The first gap of a non-separable three-dimensional optical lattice, without searching the zone

An atom in the infinite continuum has H = −(∂x² + 0.75∂y² + 0.75∂z²) + V, of period 2π in each coordinate, with

V = −0.4 C₁ − 0.5 C₂ − 0.4 C₃ + 0.1 C₄ + 0.05 C₅
C₁ = cos x
C₂ = cos y
C₃ = cos z
C₄ = cos x cos z
C₅ = cos 2x cos y

All quantities are dimensionless, and Eₙ(k) is the nth Bloch level. Bound Δ = min E₂(k) − max E₁(k).

Bounds are rounded outwards (lower ones down, upper ones up). Percentages and bounds on Δ come from the printed numbers.

First compare with separable potentials. For factors in [−1, 1], a product falls short of 1 by at most the sum of their shortfalls, and is at most the mean of their squares. Both bounds are exact at the origin:

−1 + cos x + cos z ≤ C₄ ≤ 1/2 + (1/4) cos 2x + (1/4) cos 2z
−1 + cos 2x + cos y ≤ C₅ ≤ 1/2 + (1/4) cos 4x + (1/4) cos 2y
V ≥ V₋ = −0.15 − 0.3 cos x + 0.05 cos 2x − 0.45 cos y − 0.3 cos z
V ≤ V₊ = 0.075 − 0.4 cos x + 0.025 cos 2x + 0.0125 cos 4x − 0.5 cos y + 0.0125 cos 2y − 0.4 cos z + 0.025 cos 2z

Their bands are sums of one-dimensional bands, whose edges are periodic or antiperiodic levels. Leaving out the constants:

axis | V₋: band 1 starts above | V₋: band 2 starts above | V₊: band 1 ends below
x | −0.043 | 0.383 | 0.035
y | −0.119 | 0.373 | −0.095
z | −0.057 | 0.320 | −0.032

So E₁ ≤ 0.075 + 0.035 − 0.095 − 0.032 = −0.017 and, exciting along z, E₂ ≥ −0.15 − 0.043 − 0.119 + 0.32 = 0.008. That proves Δ ≥ 0.025.

Next put walls at x, y, z = ±π. Every Bloch state is allowed by free (Neumann) walls, and every state within hard (Dirichlet) walls obeys any Bloch condition. So at all k, E₂ is at least the second free level N₂, and E₁ at most the first hard level D₁. The box's states separate by parity. Term by term V ≥ −(0.4×1 + 0.5×1 + 0.4×1 + 0.1×1 + 0.05×1) = −1.45, and subdividing the cell proves V ≥ v = −1.16.

The factor cosⁿ(x/2) vanishes on the walls, and has ⟨−∂x²⟩ = n²/(8n − 4) and ⟨cos hx⟩ = n!²/[(n − h)!(n + h)!]. The product with n = 1, 2 and 1 has kinetic energy 1/4 + 1/4 + 3/16, and ⟨C₁⟩ = 1/2, ⟨C₂⟩ = 2/3, ⟨C₃⟩ = 1/2, ⟨C₄⟩ = 1/4 and ⟨C₅⟩ = 0. So D₁ ≤ −0.020, which with the bound from V₋ gives Δ ≥ 0.028.

N₂ is the least of the second all-even free level and the other parities' lowest ones.

In large bases of sines and cosines, Ritz's method and a Schur complement, with V ≥ −1.16 on the omitted functions, give:

walls | first function | its energy | lowest level | second level
free | 1 | 0 | [−0.300, −0.299] | [0.592, 0.593]
free | sin(z/2) | 0.3875 | [0.12704, 0.12705] | –
free | sin(y/2) | 0.4375 | [0.230, 0.231] | –
free | sin(x/2) | 0.45 | [0.168, 0.169] | –
free | sin(y/2) sin(z/2) | 0.825 | [0.656, 0.657] | –
free | sin(x/2) sin(z/2) | 0.8625 | [0.651, 0.652] | –
free | sin(x/2) sin(y/2) | 0.8875 | [0.703, 0.704] | –
free | sin(x/2) sin(y/2) sin(z/2) | 1.3 | [1.187, 1.188] | –
hard | cos(x/2) cos(y/2) cos(z/2) | 0 | [−0.06451, −0.06450] | –

So N₂ ≥ 0.12704, from the sin(z/2) level, D₁ ≤ −0.06450, and Δ ≥ 0.19154. Conversely, E₂ ≤ 0.12705 at k = (0, 0, 1/2) and E₁ ≥ −0.06451 at (1/2, 1/2, 1/2), so Δ ≤ 0.19156. Reflected in the walls, a box's states are Bloch states, and here the walls lose nothing within the precision. Smaller bases, with at least one function for each level, fall short of that upper bound on Δ as follows.

kinetic energy up to | free functions | N₂ ≥ | D₁ ≤ | Δ ≥ | relative shortfall | time
1 | 15 | −0.21 | 0.01 | −0.22 | 215% | 54 ms
2.5 | 40 | 0.124 | −0.052 | 0.176 | 8.1% | 0.2 s
5 | 99 | 0.12703 | −0.06417 | 0.19120 | 0.19% | 38 ms
10 | 247 | 0.12704 | −0.06450 | 0.19154 | 0.010% | 48 ms

Moving one pair of walls to 0 and 2π gives N₂ ≥ −0.182 and D₁ ≤ 0.268 for x; N₂ ≥ −0.255 and D₁ ≤ 0.419 for y; N₂ ≥ −0.234 and D₁ ≤ 0.274 for z. Each of these fails to separate the bands.